Bound states of a tree with eight attractive vertices and two leads

The wires are AB, DE, FG, FH, FI, GJ, JM of length 1; BC, CD, DF, HK, KL, MN of length 2. Half-infinite leads start at B (two of them). A continuous ψ has the energy ∫ψ′² + Σαψ(vertex)², with α = −1 at B, C, F, G, I, K, M and N; α = 0 at A and L; α = 2 at D, E, H and J. Count the levels λ = −κ² below the continuum, and bound them.

Bounds on λ and κ are rounded outwards (lower ones down, upper ones up), and for the supersolution κ coth κℓ is rounded down and κ/sinh κℓ up. Percentages and factors come from the printed bounds, and are rounded up.

For given vertex values, named after the vertices, the least energy is approached with ψ linear on the wires and nearly constant on the leads:

A² + B²/2 + 4D² + 3E² + 5F²/2 + G² + 7H²/2 + 4J² + L²/2 + M²/2 − N²/2 − 2AB − BC − CD − 2DE − DF − 2FG − 2FH − 2FI − 2GJ − HK − 2JM − KL − MN
= (A − B)² − (1/2)(B + C)² + (1/2)(C − D)² + 3(E − D/3)² + (19/6)(D − 3F/19)² + (1/2)(L − K)² − (1/2)(K + H)² + 4(H − F/4)² − (1/2)(N + M)² + (M − J)² + 3(J − G/3)² + (2/3)(G − 3F/2)² + (51/76)(F − 76I/51)² − (76/51)I².

With four negative squares, there are exactly four negative levels.

Cutting every wire at its midpoint lowers all levels, and forcing ψ = 0 at a vertex's neighbours raises the lowest. Either way, each attractive vertex is left at the centre of a star, whose κ solves one equation.

vertex | cut star | pinned star
B | κ[2 + tanh(κ/2) + tanh(κ)] = 1, κ ≤ 0.391 | unbound: Σ1/ℓ = 3/2 ≥ 1
C, K | κ[2 tanh(κ)] = 1, κ ≤ 0.772 | unbound: Σ1/ℓ = 1 ≥ 1
F | κ[3 tanh(κ/2) + tanh(κ)] = 1, κ ≤ 0.656 | unbound: Σ1/ℓ = 7/2 ≥ 1
G | κ[2 tanh(κ/2)] = 1, κ ≤ 1.044 | unbound: Σ1/ℓ = 2 ≥ 1
I | κ[tanh(κ/2)] = 1, κ ≤ 1.544 | unbound: Σ1/ℓ = 1 ≥ 1
M | κ[tanh(κ/2) + tanh(κ)] = 1, κ ≤ 0.888 | unbound: Σ1/ℓ = 3/2 ≥ 1
N | κ[tanh(κ)] = 1, κ ≤ 1.2 | κ[coth(2κ)] = 1, κ ≥ 0.957

So −2.39 ≤ λ₁ ≤ −0.915.

For given vertex values, the least energy plus κ²∫ψ² is a quadratic form. Its matrix Q has the diagonal α + κ×(leads) + Σκ coth κℓ and the off-diagonals −κ/sinh κℓ. At κ = 1.03, (κ coth κℓ, κ/sinh κℓ) is (1.330, 0.843) for ℓ = 1; (1.064, 0.267) for ℓ = 2. Rounded down and applied to (1, 1, 1, 1, 1, 3, 4, 1, 8, 3, 1, 1, 12, 51), Q gives

A: 1.330×1 − 0.843×1 = 0.487
B: 3.454×1 − 0.843×1 − 0.267×1 = 2.344
C: 1.128×1 − 0.267×(1 + 1) = 0.594
D: 5.458×1 − 0.267×(1 + 3) − 0.843×1 = 3.547
E: 3.330×1 − 0.843×1 = 2.487
F: 4.054×3 − 0.267×1 − 0.843×(4 + 1 + 8) = 0.936
G: 1.660×4 − 0.843×(3 + 3) = 1.582
H: 4.394×1 − 0.843×3 − 0.267×1 = 1.598
I: 0.330×8 − 0.843×3 = 0.111
J: 4.660×3 − 0.843×(4 + 12) = 0.492
K: 1.128×1 − 0.267×(1 + 1) = 0.594
L: 1.064×1 − 0.267×1 = 0.797
M: 1.394×12 − 0.843×3 − 0.267×51 = 0.582
N: 0.064×51 − 0.267×12 = 0.06

Such a positive vector with no negative row (a supersolution) makes Q positive semidefinite, so λ₁ ≥ −1.0609. In general Q has one negative pivot for each level below −κ². Take the pivots from A to N.

At κ = 1.025 they are 1.33, 2.90, 1.09, 5.38, 3.20, 4.03, 1.48, 4.19, 0.121, 4.08, 1.10, 0.994, 1.21, 0.00016, and at 1.024 the negative one is N's −0.00095, so −1.0507 ≤ λ₁ ≤ −1.0485.
At κ = 0.906 they are 1.26, 2.42, 0.873, 5.07, 3.11, 3.72, 1.31, 3.98, 0.0069, 0.847, 0.654, 0.814, 0.0091, −10.2, and at 0.905 the negative ones are M's −27 and N's −0.042, so −0.8209 ≤ λ₂ ≤ −0.8190.
At κ = 0.506 they are 1.08, 0.908, 0.122, 2.94, 2.77, 2.84, 0.845, 3.30, −0.423, 3.45, 0.273, 0.0030, 0.472, −0.720, and at 0.505 the negative ones are I's −0.42, L's −0.0015 and N's −0.71, so −0.2561 ≤ λ₃ ≤ −0.2550.
At κ = 0.473 they are 1.07, 0.795, 0.047, 0.347, 0.399, −1.29, 1.87, 4.16, 0.469, 3.38, 0.232, −0.164, 0.440, −0.784, and at 0.472 the negative ones are E's −4.5, I's −0.25, L's −0.17 and N's −0.78, so −0.22373 ≤ λ₄ ≤ −0.22278.

Against those upper bounds, κ² of the deepest cut stars overstates the binding energies by at most a factor of 2.3, 76%, a factor of 4.3 and a factor of 3.6, and the supersolution, with κ set just above the numerical ground state's, overstates the first by at most 1.2%.

With R the inverse of the zero-energy form's matrix, changing one α by −1/Rᵥᵥ makes that form singular, and a level passes through zero.

vertex | α | Rᵥᵥ | the count becomes
A | 0 | 25/19 | 5 for α < −19/25 ≈ −0.760
B | −1 | 6/19 | 5 for α < −25/6 ≈ −4.17
C | −1 | 44/19 | 5 for α < −63/44 ≈ −1.43
D | 2 | 6/19 | 5 for α < −7/6 ≈ −1.17
E | 2 | 7/19 | 5 for α < −5/7 ≈ −0.714
F | −1 | 0 | 4 for every α
G | −1 | 3/2 | 5 for α < −5/3
H | 2 | 1/4 | 5 for α < −2
I | −1 | −51/76 | 3 for α ≥ 25/51 ≈ 0.490
J | 2 | 1/2 | 5 for α < 0
K | −1 | −7/4 | 3 for α ≥ −3/7 ≈ −0.429
L | 0 | 1/4 | 5 for α < −4
M | −1 | 3/2 | 5 for α < −5/3
N | −1 | −1/2 | 3 for α ≥ 1